Choosing moments to bound the energy of a seven-site cluster with 11 bonds in the Hubbard model

The seven sites have one orbital each, and the 11 bonds are 1–2–3–4–5–6, 1–3, 1–4, 2–5, 2–6, 2–7 and 4–6. The Hamiltonian is H = −t Σ hᵢⱼ + U Σ nᵢ↑nᵢ↓, where hᵢⱼ = Σσ (c†ᵢσ cⱼσ + h.c.) hops along a bond. Here t = −1 and U = 6, so energies are in units of |t|.

E₀ is the lowest energy of this finite lattice model with five electrons. Which of nine families of constraints raise a lower bound on it most?

Bounds are rounded outwards (lower ones down, upper ones up), and in the table of candidates, shares between 1.5% and 2% are rounded down. Unless stated otherwise, gaps and percentages come from the printed numbers.

The one-electron levels are −2.502, −1 (twice), −0.650, 0.716, 1 and 3.436, so five free electrons leave an open shell, with three in the two orbitals at −1, at a total of −8.00. With the interaction, the best determinant found gives E₀ ≤ −5.319, and a Lanczos vector of spin 1/2 over 735 determinants gives E₀ ≤ −5.972. Their difference, 0.653, serves as the correlation energy.

A ground state chosen with total Sᶻ = ½ makes the matrix ⟨A†B⟩ positive semidefinite for A, B in any list of operators, and has ⟨A†(Σnᵢ − 5)⟩ = ⟨A†(Sᶻ − ½)⟩ = 0, so the least ⟨H⟩ under these conditions is a lower bound. The first list has 1, cᵢσ, nᵢ, nᵢ↑nᵢ↓, cᵢ↑cᵢ↓, the spins Sᵢ and their adjoints. Operators that lead to an impossible sector are set to annihilate the state. Averaging over the eight permutations of the sites that preserve H leaves 110 unknown moments, and the bound is −8.004, which up to rounding is no better than dropping the interaction. No state has the optimal moments found. They make site 1 empty, single and double with probabilities p₀ = 0.064, p₁ = 0.936 and p₂ = 0.000, for which Cauchy–Schwarz limits √(⟨h₁₂⟩² + ⟨h₁₃⟩² + ⟨h₁₄⟩²) to √(8p₁)(√p₀ + √p₂) = 0.69, yet they have √(0.708² + 1.128² + 0.595²) = 1.46.

At site 1 the equations of motion are
  [c₁↑, H] = c₂↑ + c₃↑ + c₄↑ + 6n₁↓c₁↑,
  [n₁↓c₁↑, H] = 6n₁↓c₁↑ + (n₁↓c₂↑ − S⁻₁c₂↓ + c†₂↓c₁↑c₁↓) + (n₁↓c₃↑ − S⁻₁c₃↓ + c†₃↓c₁↑c₁↓) + (n₁↓c₄↑ − S⁻₁c₄↓ + c†₄↓c₁↑c₁↓).
They suggest some of these nine candidates, each taken together with adjoints, spin-rotated images and i ↔ j:
- Hubbard operators: nᵢ↓cᵢ↑ on the 7 sites
- bond hops: c†ᵢσ cⱼσ′ on the 11 bonds
- spin-dressed electrons: Sᶻᵢcⱼ↑ + S⁻ᵢcⱼ↓ on the 11 bonds
- pair-dressed holes: c†ⱼ↓cᵢ↑cᵢ↓ on the 11 bonds
- assisted hops: Σσ (nᵢ,−σ − ½)c†ᵢσ cⱼσ on the 11 bonds
- spin-dressed Hubbard operators: Sᶻᵢ(nⱼ↓ − ½)cⱼ↑ + S⁻ᵢ(nⱼ↑ − ½)cⱼ↓ on the 11 bonds
- distant hops: c†ᵢσ cₖσ′ on the 9 pairs i, k two bonds apart
- two-site density matrices: ρ ⪰ 0 on the 11 bonds
- three-site density matrices: ρ ⪰ 0 on the 20 connected triples

Each round tries every candidate left. The table gives the share of the remaining gap that it closes, and the best is kept. A row ends when its family is kept. Nothing tried in round 6 reaches 2%, so we stop there. Figures for sets whose bounds aren't printed use unrounded values.

candidate | round 1 | round 2 | round 3 | round 4 | round 5 | round 6
Hubbard operators | 57%
bond hops | 54% | 37% | 4% | 13% | 2% | 1%
spin-dressed electrons | 0% | 77%
pair-dressed holes | 24% | 18% | 22% | 11% | 16%
assisted hops | 29% | 53% | 9% | 13% | 1.9% | 1%
spin-dressed Hubbard operators | 0% | 54% | 42%
distant hops | 3% | 0% | 0.5% | 2% | 0.1% | 0.3%
two-site density matrices | 21% | 59% | 15% | 11% | 0% | 0%
three-site density matrices | 56% | 67% | 37% | 41%

round | added | moments | largest block | seconds for the kept set | E₀ ≥ | gap/correlation energy
1 | Hubbard operators | 154 | 11 | 0.07 | −6.842 | 133%
2 | spin-dressed electrons | 340 | 15 | 0.2 | −6.175 | 31%
3 | spin-dressed Hubbard operators | 580 | 22 | 0.4 | −6.090 | 18%
4 | three-site density matrices | 1066 | 22 | 2.2 | −6.042 | 11%
5 | pair-dressed holes | 1270 | 29 | 2.6 | −6.031 | 9.0%

The spin-dressed electrons work together with the Hubbard operators: they raise the bound by under 0.001 in round 1, but by 0.667 in round 2. Once the spin-dressed electrons are in, the gain from three-site density matrices falls from 0.585 to 0.074. Leaving one family out of the final set multiplies its gap by 3.9 (Hubbard operators), 2.9 (spin-dressed electrons), 1.69 (spin-dressed Hubbard operators), 1.80 (three-site density matrices) and 1.19 (pair-dressed holes).

Here are some uncertified moments of the optima found, beside the symmetry-averaged trial state's. Spin correlations are left out where the energy needn't fix them yet.

moment | round 1 | round 2 | round 5 | trial state
⟨n₁⟩ | 0.751 | 0.721 | 0.718 | 0.721
⟨n₂⟩ | 0.674 | 0.668 | 0.654 | 0.641
⟨n₄⟩ | 0.698 | 0.677 | 0.667 | 0.651
⟨n₇⟩ | 0.623 | 0.771 | 0.805 | 0.824
⟨n₁↑n₁↓⟩ | 0.007 | 0.010 | 0.011 | 0.011
⟨n₂↑n₂↓⟩ | 0.020 | 0.036 | 0.040 | 0.038
⟨n₄↑n₄↓⟩ | 0.013 | 0.022 | 0.026 | 0.029
⟨n₇↑n₇↓⟩ | 0.004 | 0.007 | 0.007 | 0.006
⟨h₁₂⟩ | −0.535 | −0.562 | −0.577 | −0.572
⟨h₁₃⟩ | −0.769 | −0.599 | −0.564 | −0.558
⟨h₁₄⟩ | −0.638 | −0.622 | −0.622 | −0.628
⟨h₂₇⟩ | −0.996 | −0.875 | −0.806 | −0.758
⟨S₁·S₂⟩ | – | −0.052 | −0.047 | −0.043
⟨S₁·S₃⟩ | – | 0.087 | 0.099 | 0.102
⟨S₁·S₄⟩ | – | −0.060 | −0.051 | −0.058
⟨S₂·S₇⟩ | – | −0.126 | −0.113 | −0.092

With the multipliers checked in interval arithmetic, the families kept give −6.031 ≤ E₀ ≤ −5.972. For other values of U, here is the bracket with the first list and Hubbard operators, and the share of it that one more family closes.

U | −8 | −2 | 1 | 2 | 4 | 8 | 16
E₀ ≤ | −20.145 | −10.282 | −7.152 | −6.773 | −6.271 | −5.781 | −5.429
E₀ ≥ | −21.678 | −10.901 | −7.491 | −7.287 | −7.006 | −6.738 | −6.550
bond hops | 19% | 53% | 45% | 45% | 39% | 35% | 32%
spin-dressed electrons | 17% | 41% | 69% | 75% | 76% | 77% | 76%
pair-dressed holes | 26% | 37% | 22% | 26% | 22% | 14% | 7%
assisted hops | 10% | 9% | 38% | 47% | 50% | 56% | 61%
spin-dressed Hubbard operators | 12% | 24% | 38% | 49% | 51% | 56% | 62%
distant hops | 0.1% | 0% | 0% | 0% | 0% | 0% | 0%
two-site density matrices | 29% | 56% | 43% | 53% | 56% | 60% | 64%
three-site density matrices | 55% | 74% | 67% | 68% | 66% | 68% | 70%